Effective mass along ∇x from the ground state's density, in a rectangular lattice with plane group p2mm

In the infinite continuum, H = −∇² + (∇²√ρ)/√ρ has ground state √ρ, where

ρ = 1 + 0.25 C₁ − 0.35 C₂
C₁ = cos x
C₂ = cos 2x cos y

The coordinates are the phases of the reciprocal basis vectors, in which ∇² = ∂x² + 2∂y². For small k along ∇x the lowest band is φ|k|². Bound φ = m/m*, which is also a mean-field condensate's superfluid fraction at this density.

Bounds are rounded outwards (lower ones down, upper ones up). Percentages come from the printed numbers.

For periodic u, the state √ρ exp(iκ(x + u)) has energy κ²J, where J = ⟨ρ|∇(x + u)|²⟩ is a mean over the cell. The best u is exact to order κ², so φ = min J. Term by term, 0.4 ≤ ρ ≤ 1.6, so φ ≥ 0.4. By Cauchy–Schwarz, any conserved current also gives a lower bound. A uniform one gives φ ≥ 1/⟨1/ρ⟩ ≥ 0.93, and straight streamlines (Leggett) the mean of each line's harmonic mean, φ ≥ 0.93. At fixed x, ρ averages to 1 + 0.25 cos x, so the best u(x) gives the harmonic mean of that, φ ≤ 0.969.

Any u has a residual r = ∇·ρ∇(x + u), and correcting it would lower J by exactly ⟨r (−∇·ρ∇)⁻¹ r⟩. Replacing ρ there by its extremes puts the minimum between J − R/0.4 and J − R/1.6, where R = ⟨r (−∇²)⁻¹ r⟩. These seven waves are needed, with −∇²f = tf:

wave | t | mean square
f₁ = sin x | 1 | 1/2
f₂ = sin 2x cos y | 6 | 1/4
f₃ = sin x cos y | 3 | 1/4
f₄ = sin 2x | 4 | 1/2
f₅ = sin 3x cos y | 11 | 1/4
f₆ = sin 4x | 16 | 1/2
f₇ = sin 4x cos 2y | 24 | 1/4

∇x·∇C₁ = −f₁ and ∇x·∇C₂ = −2 f₂. So u = 0 has r = −0.25 f₁ + 0.7 f₂ and R = 0.25²×(1/2)/1 + 0.7²×(1/4)/6 ≈ 0.05167, giving 0.870 ≤ φ ≤ 0.968, which gains nothing from below. Next vary u in f₁ and f₂.

−∇·(C₁∇f₁) = f₄
−∇·(C₂∇f₁) = (1/2) f₃ + (3/2) f₅
−∇·(C₁∇f₂) = 2 f₃ + 4 f₅
−∇·(C₂∇f₂) = 2 f₆ + 3 f₇

With coefficients c₁ and c₂, J = 1 + 0.25 c₁ − 0.35 c₂ + 0.5 c₁² + 1.5 c₂². Near its minimum, u = −0.25 f₁ + 0.12 f₂ has J ≈ 0.94835 and
r = −0.02 f₂ − 0.10375 f₃ + 0.0625 f₄ − 0.25125 f₅ + 0.084 f₆ + 0.126 f₇.
Then R ≈ 0.003223 (its largest parts being 45% from f₅, 28% from f₃ and 15% from f₄), so 0.9402 ≤ φ ≤ 0.9464. The best u has the symmetry of ∇x·∇ρ, and all such waves up to a cutoff give:

symmetrized waves in u | J ≤ | φ ≥ | φ ≤ | width/(1 − φ) | time
4 with t ≤ 6 | 0.9470 | 0.9421 | 0.9458 | 6.7% | 0.8 ms
9 with t ≤ 16 | 0.94514 | 0.94436 | 0.94495 | 1.1% | 9 ms
20 with t ≤ 34 | 0.944787 | 0.944728 | 0.944772 | 0.080% | 0.9 ms
44 with t ≤ 76 | 0.94475822 | 0.94475726 | 0.94475798 | 0.0013% | 1 ms

So 1.05847213 ≤ m*/m ≤ 1.05847295. Second order in ρ − 1 gives 1 − 0.05167, which is provably too high, by about 6.5% of 1 − φ. Along ∇y, φ lies in [0.9893, 0.9894], so that direction is lighter.

Changing the modulation gives:

ρ | second order | certified φ
1 + 0.125 C₁ − 0.175 C₂ | 0.9871 | [0.9868, 0.9869]
1 − 0.35 C₂ | 0.9796 | [0.9792, 0.9793]
1 + 0.25 C₁ | 0.9688 | [0.9682, 0.9683]